Error bounds on the occupation of 14a in methyl hydroperoxide

Methyl hydroperoxide, CH₄O₂, has the SMILES COO, whose order numbers its heavy atoms. The conformer taken has these (x, y, z) in Å: C1 (0.15, 0, 0.74), O2 (0.01, −0.77, −0.44), O3 (0.09, 0.18, −1.55), H on C1 (−0.68, 0.71, 0.86), H on C1 (0.13, −0.74, 1.55), H on C1 (1.10, 0.54, 0.76), H on O3 (−0.80, 0.07, −1.92). Ĥ is the Coulomb Hamiltonian of 8 electrons (18 more are frozen) in 8 orbitals: 10a² 11a² 12a² 13a² of Hartree–Fock (RHF) in cc-pVDZ, and the span of their 4 most occupied MP2 natural virtuals. Its rounded integrals define a finite-basis problem, not the continuum one. Energies are in mEh, with totals counted from E(RHF) = −189.813 Eh. The Fock levels are 10a −590 (35% on C1), 11a −522 (33% on O3), 12a −491 (51% on O3), 13a −448 (56% on O2), 14a 453, 15a 640 (49% on H), 16a 973 and 17a 1148. Percentages are uncertified weights of orbitals on atoms (all H together) and, below, of vectors in excitations i → a of the RHF determinant (only the largest are listed).

ψ is the lowest of 1764 ¹A states (in C₁), and A is the occupation of 14a, the number of electrons in that orbital. Operators are projected on these states. Enclose ⟨A⟩ in ψ from the means E, a and standard deviations σ, Δ of Ĥ, A in trial states φ: the normalized Møller–Plesset wavefunctions through a given order. A sharp floor under the second level may be used. Bounds are rounded outwards. Widths are taken from the printed bounds; other table entries, intermediate steps and diagnostics use unrounded values.

As an exception, ratios quoted in the text come from the printed numbers. Bounds on sin θ are rounded up, and the worst-case cos θ down.

The one-electron matrix of A has the rounded eigenvalues 0 (×7), 1. Filling the unrounded ones from either end with 4 pairs gives A₋ = 0 ≤ A ≤ A₊ = 2. The determinant is an eigenstate of A, with Δ = 0, and its σ² = 292² is 8.5% 11a 12a → 14a 17a, 5.8% 13a² → 16a² and 5.3% 10a² → 15a². The second ¹A level (80% 13a → 14a), rounded down, is β = 378. A verified Cholesky factorization of Ĥ − β plus a rank-one term proves that only ψ lies below it (this step needs the whole matrix, and is not timed below).

Write ψ = φ cos θ + χ sin θ, with χ ⊥ φ. Any admixture of levels above β adds to the spread of φ's energy, so (Temple, Eckart) tan θ ≤ σ/(β − E), which for order 1 is 71.47/(378 + 39.5): at worst, sin θ = 0.1688 and cos θ = 0.9856. If B ⪰ 0 has mean b in φ, Cauchy–Schwarz gives ⟨B⟩ ≥ ⟨ψ|B|φ⟩²/b ≥ (b cos θ − Δ sin θ)²/b for a positive bracket (Weinhold). Here a = 0.012 and Δ = 0.1407. For B = A the bracket is 0.012×0.9856 − 0.1407×0.1688 = −0.012, which adds nothing to A₋. For B = 2 − A the bracket is 1.988×0.9856 − 0.1407×0.1688 = 1.936, so ⟨A⟩ ≤ 2 − 1.936²/1.988 ≈ 0.12.

The same steps for each trial state, with the milliseconds taken to find it, give:
φ | dimension | ms | E | σ | a | Δ | sin θ ≤ | lower | upper
RHF | 1 | <0.1 | 0.0 | 292 | 0.000 | 0 | 0.612 | A₋ | 0.75
order 1 | 153 | 2 | −39.5 | 71.5 | 0.012 | 0.141 | 0.169 | A₋ | 0.12
order 2 | 1195 | 5 | −41.8 | 23.8 | 0.018 | 0.172 | 0.0566 | 0.003 | 0.044
order 3 | 1747 | 7 | −42.1 | 8.88 | 0.020 | 0.183 | 0.0212 | 0.013 | 0.029
order 4 | 1764 | 9 | −42.1 | 3.56 | 0.0212 | 0.188 | 0.00848 | 0.0181 | 0.0246
order 6 | 1764 | 14 | −42.1 | 0.644 | 0.0217 | 0.190 | 0.00154 | 0.0211 | 0.0223
order 8 | 1764 | 18 | −42.1 | 0.128 | 0.02180 | 0.191 | 0.000306 | 0.02168 | 0.02192

The width at order 8 is 1.1% of 0.0218, the distance from RHF's 0 to the uncertified true 0.0218.

Diagonalization (uncertified) gives E₀ = −42.12 and ⟨A⟩ = 0.021822, and locates the slack. For some of the trial states, the table compares the bound on sin θ that an exact E₀ would allow with the true value, and then shows what the error χ is made of and how much it changes ⟨A⟩:
φ | E − E₀ | Eckart's √((E − E₀)/(β − E₀)) | true sin θ | χ | cosine of χ and (A − a)φ | linear term, sin 2θ ⟨χ, Aφ⟩ | ⟨A⟩ − a
order 1 | 2.7 | 0.080 | 0.041 | 79% doubles | 0.62 | 0.0072 | 0.0093
order 2 | 0.31 | 0.028 | 0.015 | 74% doubles | 0.63 | 0.0033 | 0.0036
order 3 | 0.047 | 0.011 | 0.0061 | 74% doubles | 0.62 | 0.0014 | 0.0015
order 4 | 0.0083 | 0.0045 | 0.0027 | 74% doubles | 0.60 | 0.00059 | 0.00061
order 6 | 0.00031 | 0.00086 | 0.00055 | 70% doubles | 0.52 | 0.00011 | 0.00011

At order 2, the bound on sin θ is 3.8 times the truth: it allows for an error only 420 above E₀, while the root-mean-square excitation is 1580.

With order 8's sin θ ≤ 0.000306, other observables are bounded too:
observable | range | RHF | a | Δ | lower | upper
dipole moment μ_z, Σqz over all charges q, about the centre of nuclear charge (in D) | [−26.8, 32.8] | 0.9634 | 1.0354 | 3.21 | 1.0334 | 1.0375
number of promoted electrons, the total occupation of the orbitals that RHF leaves empty | [0, 8] | 0 | 0.04478 | 0.298 | 0.04459 | 0.04497

Varying C1–O2 (moving its two sides rigidly), with new orbitals, order 8 gives:
C1–O2 | β − E | σ | sin θ ≤ | range | a | Δ | lower | upper
1.20 Å | 365 | 0.164 | 0.000449 | [0, 2] | 0.02422 | 0.200 | 0.02403 | 0.02440
1.42 Å | 420 | 0.128 | 0.000306 | [0, 2] | 0.02180 | 0.191 | 0.02168 | 0.02192
1.70 Å | 367 | 0.224 | 0.000609 | [0, 2] | 0.02093 | 0.176 | 0.02071 | 0.02115
1.90 Å | 322 | 0.429 | 0.00134 | [0, 2] | 0.0724 | 0.357 | 0.0714 | 0.0734
2.30 Å | 163 | 2.52 | 0.0155 | [0, 2] | 0.194 | 0.571 | 0.177 | 0.213

So ⟨A⟩ is lower at 1.70 Å than at any other value shown.